Weighted cluster bounds for the periodic Anderson model on the square lattice of staggered dimers at n = 2

Spin-½ electrons move on an infinite two-dimensional lattice with sites A and B in each cell. Each site i also has a second orbital, labelled i′. Each cell's bonds, with the far end's cell offset in brackets, are of three types:
  α (dimers): A–B, with t = 1
  β (between dimers): B–A(1,0), B–A(0,1), with t = 0.5
  γ (between dimers): B–A(1,1), with t = 0.5
Each site has four bonds.

  H = −Σ_bonds t T_ij + Σ_sites [U₂ d_i′ − v T_ii′],

with T_ij = Σ_σ (c†_iσ c_jσ + h.c.), n_i = n_i↑ + n_i↓ and d_i = n_i↑ n_i↓. Here U₂ = 2 and v = 2. There are n = 2 electrons per site, or 4 per cell, and e is the ground-state energy per site. How well do clusters of 2 to 4 sites, and stars, bound e from below?

Bounds are rounded outwards (lower ones down, upper ones up), and levels are rounded down unless marked “about”. Unless stated otherwise, gaps and percentages come from the printed numbers.

Single bonds. Sharing each site's terms equally among its bonds writes H as a sum of two-site operators h.
  α, 1 per cell: h = −T_12 − 0.5(T_11′ + T_22′) + 0.5(d_1′ + d_2′). With N = 0 to 8 electrons the lowest levels are 0, −0.5 − 0.5√2 ≥ −1.2072, −2.4099, −2.5933, −2.6377, −2.2089, −1.6037, 0.25 − 0.25√5 ≥ −0.3091 and 1.
  β, 2 per cell: h = −0.5(T_11′ + T_12 + T_22′) + 0.5(d_1′ + d_2′). The levels are 0, −0.25 − 0.25√5 ≥ −0.8091, −1.6038, −1.8756, −2.0430, −1.5804, −0.9592, 0 and 1.
  γ, 1 per cell: the same h as β.
The minima add, so e ≥ [−2.6377 + 2 × (−2.043) − 2.043]/2 ≥ −4.3834.

Stars. Give each site its own terms, with μ = 0.8, and half of each of its bonds. Its neighbours then enter through a single orbital 2, with hopping ½√(Σt²).
  Σt² = 1² + 3 × 0.5², so h = −√0.4375 T_12 − 2 T_11′ + 2 d_1′ − 0.8(n_1 + n_1′), with lowest levels 0, −2.8775, −5.4339, −5.4444, −5.4358, −3.6862 and −1.2 for N = 0 to 6.
So e ≥ [2 × (−5.4444) + 0.8 × 4]/2 = −3.8444.

Upper bounds come from trial states. Uncorrelated sites, filled at random so as to minimize just the on-site terms, have energy about −3.6272. A Hartree–Fock state with no appreciable local spins and about equal densities on all sites gives e ≤ −3.7972. Separate strips holding 3/4 of the bonds, in matrix-product states of bond dimension 120, give e ≤ −3.8011. A gap is the distance from a lower bound to −3.8011, relative to the energy −3.6272 + 3.8011 = 0.1739 gained over the uncorrelated sites.

Anderson's clusters. Averaging a ground state over the lattice's symmetries keeps its energy and gives equivalent terms equal means. All sites are equivalent. So if a cluster operator h has the same total coefficient, for each type of term, as one cell of H − μ Σ (n_i + n_i′), then 2e − 4μ = ⟨h⟩, which is at least the lowest level λ of h over all sectors of particle number and Sᶻ. Each bound has its own best μ, and a cluster's means refer to a mixture of the lowest states of h with the right density. Several clusters (I, II, …) may share h, and then their λ add. In equal sharing, each of them counts once for every symmetric copy that it has per cell. The table gives the lower bound on e when each total is shared equally, and when the shares are optimized. Sites are named by position, so B10 is site B of cell (1,0).
row | sites | shape | bonds | largest sector | equal weights | optimized | gap | seconds
(a) | A00 B00 A01; A00 B00 A11 | path; path | 1α 1β; 1α 1γ | 400 | −4.1663 | −4.0136 | 122% | 2
(b) | B00 A01 B01 A11 | 4-ring | 1α 2β 1γ | 4900 | −4.0160 | −3.9917 | 110% | 10
(c) | A00 B00 A01 A11 | star | 1α 1β 1γ | 4900 | −4.1159 | −3.8995 | 57% | 58
Optimized, (a) with 3 sites beats every equal-weight row. At equal size, optimized (c) beats (b) despite having fewer bonds. No row reaches the star bound.

Number the sites as listed, from 1. Row (a) has bonds α 12, β 23 in I and α 12, γ 23 in II. In its certificate, at μ = 0.65, h is the sum over rows of the coefficient times the average of the operators.
operators | equal share | mean at equal shares (uncertified) | optimized coefficient, rounded
T_ii′, total −4:
  I: T_11′ | 2/9 | 1.85 | 0
  I: T_22′ | 2/9 | 1.62 | −2.58
  I: T_33′ | 2/9 | 1.72 | −0.09
  II: T_11′ | 1/9 | 1.85 | 0
  II: T_22′ | 1/9 | 1.62 | −1.29
  II: T_33′ | 1/9 | 1.72 | −0.04
T_ij on α bonds, total −1:
  I: T_12 | 2/3 | 0.61 | −0.67
  II: T_12 | 1/3 | 0.61 | −0.33
d_i′, total 4:
  I: d_1′ | 2/9 | 0.14 | 0
  I: d_2′ | 2/9 | 0.15 | 2.61
  I: d_3′ | 2/9 | 0.15 | 0.06
  II: d_1′ | 1/9 | 0.14 | 0
  II: d_2′ | 1/9 | 0.15 | 1.3
  II: d_3′ | 1/9 | 0.15 | 0.03
n_i, total −1.3:
  I: n_1 | 2/9 | 1.17 | −0.01
  I: n_2 | 2/9 | 1.12 | −0.78
  I: n_3 | 2/9 | 1.14 | −0.07
  II: n_1 | 1/9 | 1.17 | −0.01
  II: n_2 | 1/9 | 1.12 | −0.39
  II: n_3 | 1/9 | 1.14 | −0.04
n_i′, total −1.3:
  I: n_1′ | 2/9 | 0.83 | 0
  I: n_2′ | 2/9 | 0.88 | −0.83
  I: n_3′ | 2/9 | 0.86 | −0.03
  II: n_1′ | 1/9 | 0.83 | 0
  II: n_2′ | 1/9 | 0.88 | −0.42
  II: n_3′ | 1/9 | 0.86 | −0.02
The terms that leave no choice add −T_23 on I; −0.5 T_23 on II.
With 0, 1, 2, … electrons the lowest levels are about 0.00, −3.60, −6.83, −6.96, −7.078, −7.080, −7.080, −7.080, −7.075, −7.00, −6.90, −4.27, −0.77 on I; 0.00, −1.80, −3.42, −3.48, −3.542, −3.549, −3.552, −3.552, −3.552, −3.524, −3.48, −2.17, −0.43 on II. The proved minima give e ≥ [−7.0802 − 3.5519 + 0.65 × 4]/2 ≥ −4.0161. A separate certificate, not shown, has less rounded coefficients, and its own minima over all particle numbers give −4.0136. Equal weights let ⟨T_11′⟩ in II exceed ⟨T_22′⟩ in II by 0.23, and the optimum brings both to about 1.77.

Reweighting (a) gains 0.1527, or 42% of its gap at equal weights. By the unrounded bounds of separate runs, reweighting only T_ii′ with T_ij gives 41% of that gain, only n_i with n_i′ gives 1% and only d_i′ gives under 1%. Reweighting all but T_ii′ with T_ij gives 1%, all but n_i with n_i′ gives 80% and all but d_i′ gives 60%.

The gap 0.2125 of (a) splits among the terms of H by the difference of their uncertified means:
term | coefficient per site | mean in the bound | in the best trial state | part of the gap
T_ii′ | −2 | 1.768 | 1.872 | −0.208
T_ij on α bonds | −0.5 | 0.482 | 0.456 | 0.013
T_ij on β bonds | −0.5 | 0.685 | 0.109 | 0.288
T_ij on γ bonds | −0.25 | 0.685 | 0.221 | 0.116
d_i′ | 2 | 0.138 | 0.140 | 0.004

Result: −3.8444 ≤ e ≤ −3.8011, a gap of 25%. The lower bound comes from the stars, as worked above. The best mean-field energy found, −3.7972, is too high by 0.0039 to 0.0472.